Ground-state conditions on ⟨XX⟩ for the spin-1/2 XYZ model in a field on the trellis lattice, J = (0.8, 0.6, 1), η = 0.8, Δ = −0.3, h = 0.6

Spins 1/2 with Pauli matrices X, Y, Z sit on the infinite trellis lattice (3³.4²). Its 2D cell has two sites (A1, A2), and A1(1,0) is A1 shifted by (1,0) cells. Each cell's five bonds form three symmetry classes:
class 1, J₁ = 0.8: A1–A1(1,0), A2–A2(1,0) (making chains)
class 2, J₂ = 0.6: A1–A2, A1–A2(1,0) (making chains)
class 3, J₃ = 1: A1–A2(0,1) (making dimers)
H = Σ J (XᵢXⱼ + η YᵢYⱼ + Δ ZᵢZⱼ) − h Σ Zᵢ counts each bond once, with η = 0.8, Δ = −0.3 and h = 0.6. Bound x₂, the mean of ⟨XX⟩ over the class-2 bonds, from both sides, for every periodic state that has the least energy per site, e.

Bounds and ranges are rounded outwards (lower ends down, upper ends up). Widths and percentages come from the printed numbers.

Let x₁, x₂, x₃ be the means of ⟨XX⟩ over each class, y₁, y₂, y₃ those of ⟨YY⟩ over each class, z₁, z₂, z₃ those of ⟨ZZ⟩ over each class and m that of ⟨Z⟩ over the sites. Then e = 0.8 x₁ + 0.6 x₂ + 0.5 x₃ + 0.64 y₁ + 0.48 y₂ + 0.4 y₃ − 0.24 z₁ − 0.18 z₂ − 0.15 z₃ − 0.6 m. A ground state is stationary, ⟨[H, O]⟩ = 0 for any local O. It is also stable, ⟨P†[H, P]⟩ ≥ 0, as no local operator P can lower its energy (Bratteli–Kishimoto–Robinson). Both conditions are linear in the state, so they survive averaging over symmetries.

Call A1 site 0 and its neighbours A1(1,0), A1(−1,0), A2, A2(1,0), A2(0,1) sites 1 to 5. Then
  [H, X₀]/2i = −0.6 Y₀ − 0.24 Y₀Z₁ − 0.24 Y₀Z₂ − 0.18 Y₀Z₃ − 0.18 Y₀Z₄ − 0.3 Y₀Z₅ − 0.64 Z₀Y₁ − 0.64 Z₀Y₂ − 0.48 Z₀Y₃ − 0.48 Z₀Y₄ − 0.8 Z₀Y₅
  [H, Y₀]/2i = 0.6 X₀ + 0.24 X₀Z₁ + 0.24 X₀Z₂ + 0.18 X₀Z₃ + 0.18 X₀Z₄ + 0.3 X₀Z₅ + 0.8 Z₀X₁ + 0.8 Z₀X₂ + 0.6 Z₀X₃ + 0.6 Z₀X₄ + Z₀X₅
For P = aX₀ + ibY₀, stability reads a²(0.6 m + 0.48 z₁ + 0.36 z₂ + 0.3 z₃ − 1.28 y₁ − 0.96 y₂ − 0.8 y₃) + 2ab(−0.6 − 1.14 m) + b²(0.6 m + 0.48 z₁ + 0.36 z₂ + 0.3 z₃ − 1.6 x₁ − 1.2 x₂ − x₃) ≥ 0 for all real a and b. In particular a = ±b gives −1.08 m + 0.96 z₁ + 0.72 z₂ + 0.6 z₃ − 1.28 y₁ − 0.96 y₂ − 0.8 y₃ − 1.6 x₁ − 1.2 x₂ − x₃ − 1.2 ≥ 0 and 3.48 m + 0.96 z₁ + 0.72 z₂ + 0.6 z₃ − 1.28 y₁ − 0.96 y₂ − 0.8 y₃ − 1.6 x₁ − 1.2 x₂ − x₃ + 1.2 ≥ 0.

Any state bounds e from above. These repeat a unit along the given cell vectors, perhaps with commuting or disjoint gates on top, so that interval arithmetic can evaluate them on the infinite lattice.
optimized unit | repeated by | e ≤
four unentangled spins | (2,0) (1,−1) | −1.4232
four spins with 10 commuting gates exp(−iθSᶻSᶻ), one a bond, in local axes | (2,0) (1,−1) | −1.4583
one 16-site cluster | (4,0) (2,−2) | −1.4567
one 16-site cluster joined by three 4-site gates | (4,0) (2,−2) | −1.4657

The matrix ⟨P†Q⟩ over any list of operators is positive semidefinite in every state. A ground state averaged over symmetries keeps its energy, so entries can be equated under translations and 4 point operations, and many vanish or coincide by spin symmetries and time reversal. Optimizing over the remaining entries, or moments, is a semidefinite program, whose dual certificate is verified in interval arithmetic. The list is centred on A1, with 1 included, and reach is the sum of an operator's sites' distances from the centre, in bonds. This positivity uses X, Y, Z to reach 2 (48); H's own bond strings to reach 2 (24); other Pauli strings on bonds to reach 2 (48); products of spins two steps apart to reach 2 (153). Stability uses X, Y, Z to reach 1 (18); bond strings to reach 1 (45). The equations come from those short products O of two listed operators whose commutator needs no new moment. Each row minimizes and maximizes x₂, and also e where no trial energy is assumed.
row | constraints | moments | equations | x₂ | width, of the possible 2 | e | seconds for x₂
1 | positivity, and e at most the unentangled state's | 1217 | 0 | −0.243 to 0.096 | 17% | ≥ −1.5111 | 3
2 | positivity, and e at most the best trial state's | 1217 | 0 | −0.178 to 0.057 | 12% | ≥ −1.5111 | 3
3 | positivity and stationarity, with no trial state | 1217 | 32 | −0.927 to 0.973 | 95% | −1.5107 to 2.1361 | 3
4 | row 3, and stability for P on one site | 1217 | 32 | −0.759 to 0.528 | 64% | −1.5107 to 0.1579 | 3
5 | row 3, and stability for sums of one-site operators | 1217 | 32 | −0.646 to 0.435 | 54% | −1.5107 to −0.0496 | 3
6 | row 5, with bond strings in those sums | 1217 | 32 | −0.505 to 0.266 | 39% | −1.5107 to −0.8712 | 3
7 | row 6 without stationarity | 1217 | 0 | −0.528 to 0.286 | 41% | −1.5111 to −0.8679 | 3
8 | row 6, and e at most the best trial state's | 1217 | 32 | −0.173 to 0.051 | 11% | ≥ −1.5107 | 3
9 | row 8 with longer lists | 3570 | 143 | −0.126 to 0.036 | 8.1% | ≥ −1.4960 | 57

Row 9 takes H's own bond strings to reach 3 (66); three-spin products to reach 2 (270) for positivity and X, Y, Z to reach 2 (48) for stability. The trial energy alone (row 2) leaves a window of 0.235, stability and stationarity alone (row 6) leave 0.771, and together (row 8) they leave 0.224. With no wavefunction at all, the conditions prove e ≤ −0.8712, which is weaker than even the unentangled state.

The rows' certificates aren't printed. Row 9 gives the best lower bound on e, and a trial state the best upper one. So −1.4960 ≤ e ≤ −1.4657, which is 0.0425 to 0.0728 below the unentangled state's −1.4232. Diagonalizing 16 sites with periods (4,0) (1,−2) gives an uncertified −1.4735.
The result is −0.126 ≤ x₂ ≤ 0.036, from row 9. The unentangled state has 0.000, and the best trial state has 0.008. Row 8 also bounds other symmetry-averaged means:
mean | proved range
x₁ | −0.875 to −0.396
x₃ | −0.900 to −0.493
y₁ | −0.564 to −0.011
XX on A1–A2(1,1) (2 steps apart) | 0.360 to 0.874
XX on A1–A2(−1,0) (2 steps apart) | −0.149 to 0.485
XX on A1–A2(2,1) (3 steps apart) | −0.912 to −0.051

At other fields, row 6 needs no trial state to give:
h | x₂ | e | width of e's range, relative to its lower end
0.2 | −0.719 to 0.384 | −1.4327 to −0.4035 | 72%
0.4 | −0.625 to 0.349 | −1.4605 to −0.5708 | 61%
0.8 | −0.382 to 0.188 | −1.5856 to −1.1740 | 26%
1 | −0.256 to 0.119 | −1.6869 to −1.4647 | 13%
1.4 | −0.047 to 0.002 | −1.9854 to −1.9724 | 0.65%